Relaxation rate of a kinetically constrained three-state chain

In equilibrium the sites of an infinite chain independently hold 0, 1 or 2, with probabilities 1/3, 1/3 and 1/3. Site i is redrawn at rate 1 in the surroundings 0·0, 0·1, 1·0, 1·1, 1·2, 2·1 and at rate 2 in the surroundings 2·0, 2·2 (the dot is site i), and is frozen otherwise. Bound the generator's gap Δ.

All bounds are rounded outwards (lower ones down, upper ones up). The percentage width comes from the printed bounds, as does the percentage after “at least”, which is rounded down.

Minus the generator is H = Σhᵢ, where hᵢ = g(1 − average over site i), and the rate g depends on the context, which is written with a dot for that site. A site with 1 on its right is always mobile, so that string can spread to free any site, and only constants are invariant.

On 2 free sites (in parentheses) between fixed ones, the slowest blocks of H are
0(00,01,02,10,11,12,20,21,22)0: [[4,−1,−1,−1,0,0,−1,0,0], [−1,4,−1,0,−1,0,0,−1,0], [−1,−1,2,0,0,0,0,0,0], [−1,0,0,4,−1,−1,−1,0,0], [0,−1,0,−1,4,−1,0,−1,0], [0,0,0,−1,−1,2,0,0,0], [−1,0,0,−1,0,0,6,−2,−2], [0,−1,0,0,−1,0,−2,6,−2], [0,0,0,0,0,0,−2,−2,4]]/3, characteristic polynomial x(x − 2)(3x² − 6x + 2)(3x² − 12x + 10)(9x³ − 36x² + 40x − 12), eigenvalues 0, (3 − √3)/3, 0.489, 1.16, (6 − √6)/3, …
0(00,01,02,10,11,12,20,21,22)1: [[4,−1,−1,−1,0,0,−1,0,0], [−1,4,−1,0,−1,0,0,−1,0], [−1,−1,2,0,0,0,0,0,0], [−1,0,0,4,−1,−1,−1,0,0], [0,−1,0,−1,4,−1,0,−1,0], [0,0,0,−1,−1,2,0,0,0], [−1,0,0,−1,0,0,4,−1,−1], [0,−1,0,0,−1,0,−1,4,−1], [0,0,0,0,0,0,−1,−1,2]]/3, characteristic polynomial x(x − 1)²(x − 2)²(3x² − 6x + 2)², eigenvalues 0, (3 − √3)/3 (×2), 1 (×2), (3 + √3)/3 (×2), 2 (×2)

A short certificate, checked exactly, is M = 0.5{h₁,h₂} + 0.5{h₂,h₃} + {h₁,h₃} + ΣᵢΣ_P aᵢ(P) g(P) Pᵢ ≥ 0, where h = Σg(P) P, with one projector P for each context:
context | g | a₁, a₂, a₃ | g − Σa
0·0 | 1 | 0.35, 0.5, −0.13 | 0.28
0·1 | 1 | 0.4, 0.5, −0.18 | 0.28
1·0 | 1 | 0.35, 0.2, 0.17 | 0.28
1·1 | 1 | 0.2, 0.25, 0.27 | 0.28
1·2 | 1 | −0.15, 0.45, 0.42 | 0.28
2·0 | 2 | 0.6, 0.5, 0.62 | 0.28
2·1 | 1 | 0.15, 0.25, 0.32 | 0.28
2·2 | 2 | −0.02, 1.1, 0.64 | 0.28
The anticommutators have total weight 1 at each distance up to 2, as in H², and farther terms commute and have products ≥ 0. So the translates of M add up to at most H² − 0.28H, and Δ ≥ 0.28.

Upper bounds. A test function Σₓe^(ikx)uₓ gives Δ ≤ f/S, its Dirichlet form over its variance, per site. Below, [w] is 1 where the string w occurs and 0 elsewhere. For u = [02] at k = π, f sums probability × rate × |change|² over one direction of each move that contributes: 0(2→0)0 1/27 × 1/3 × 1; 0(2→0)1 1/27 × 1/3 × 1; 0(2→1)0 1/27 × 1/3 × 1; 0(2→1)1 1/27 × 1/3 × 1; 1(1→0)2 1/27 × 1/3 × 1; 1(2→0)2 1/27 × 1/3 × 1; 2(1→0)2 1/27 × 2/3 × 1; 2(2→0)2 1/27 × 2/3 × 1. S is the Fourier sum of the covariances at all distances. The best few distinct bounds from each length of string, with k the best multiple of π/2 or π/3 for each u:
u | mean | covariance at distance 0, 1, … | k | S | f | Δ ≤
[0] | 1/3 | 2/9 | 0 | 2/9 | 20/81 | 10/9
[01] | 1/9 | 8/81, −1/81 | π | 10/81 | 4/27 | 6/5
[02] | 1/9 | 8/81, −1/81 | π | 10/81 | 10/81 | 1
[002] | 1/27 | 26/729, −1/729, −1/729 | π | 26/729 | 34/729 | 17/13
[022] | 1/27 | 26/729, −1/729, −1/729 | π | 26/729 | 44/729 | 22/13
Optimizing u on 1, 2, 3, 4, 5 sites (2, 6, 18, 54, 162 parameters, 0.1 s) gives Δ ≤ 10/9, 0.838, 0.663, 0.6411, 0.6395 at k = 0, π, π, π, π.

Lower bounds. Let εₘ be the least nonzero level of m consecutive terms with the worst fixed boundary. Terms more than 1 apart commute, so their products are ≥ 0, and ‖h‖ ≤ 2. Squaring the block and adding its translates, as Knabe did, then gives Δ ≥ (mεₘ − 2)/(m − 1), which no length below makes positive. Gosset and Mozgunov's weights j(m + 1 − j) on the terms give (35/32)(ε₅ − 2/7) at m = 5. More flexibly, a semidefinite program makes Σᵢⱼhᵢhⱼ/(m − |i − j|) − γΣhᵢ/m + Y⊗1 − 1⊗Y ≥ 0 on the block, where Y acts on the excited states of m − 1 terms, within each class of strings that they connect. Over all translates Y cancels and only distant products are missing, so H² ≥ γH and Δ ≥ γ.
m | largest matrix | εₘ ≥ | that boundary | Gosset–Mozgunov | unknowns in Y | γ | seconds
2 | 9 | 0.4226 | 0…0 | none | 24 | 0.0774 | 0.04
3 | 27 | 0.2566 | 0…2 | none | 316 | 0.546 | 0.1
4 | 81 | 0.2997 | 0…2 | none | 3159 | 0.6357 | 7
5 | 243 | 0.3029 | 0…2 | 0.0187 | – | not run | 0.3

What mattered at m = 3. Each version of that inequality is limited by a worst block state (uncertified), whose products at distance 0, 1, … add up to about the best γ, in units of its energy. With Y = 0 it has 28, 50, 22% of its energy on successive terms, whereas Y forces equal shares.
version | % of its energy in the leading contexts | products by distance | γ
Y = 0 | 0·0: 28, 2·2: 22, 1·2: 21, 0·1: 20, the rest: 9 | 1.241, −1.455, 0.001 | none
no products beyond distance 1 | 1·2: 20, 0·1: 20, 0·0: 18, 2·2: 18, the rest: 24 | 1.268, −0.986 | 0.282
full | 1·2: 21, 0·1: 19, 0·0: 17, 2·2: 14, the rest: 29 | 1.248, −0.839, 0.137 | 0.546

So 0.6357 ≤ Δ ≤ 0.6395, a width of 0.59% of the upper bound. The level ε₅ ≤ 0.3030, with 27, 55, 17, 1, <1% of its energy on successive terms, lies at least 52% below Δ: the ends put it inside the bulk gap.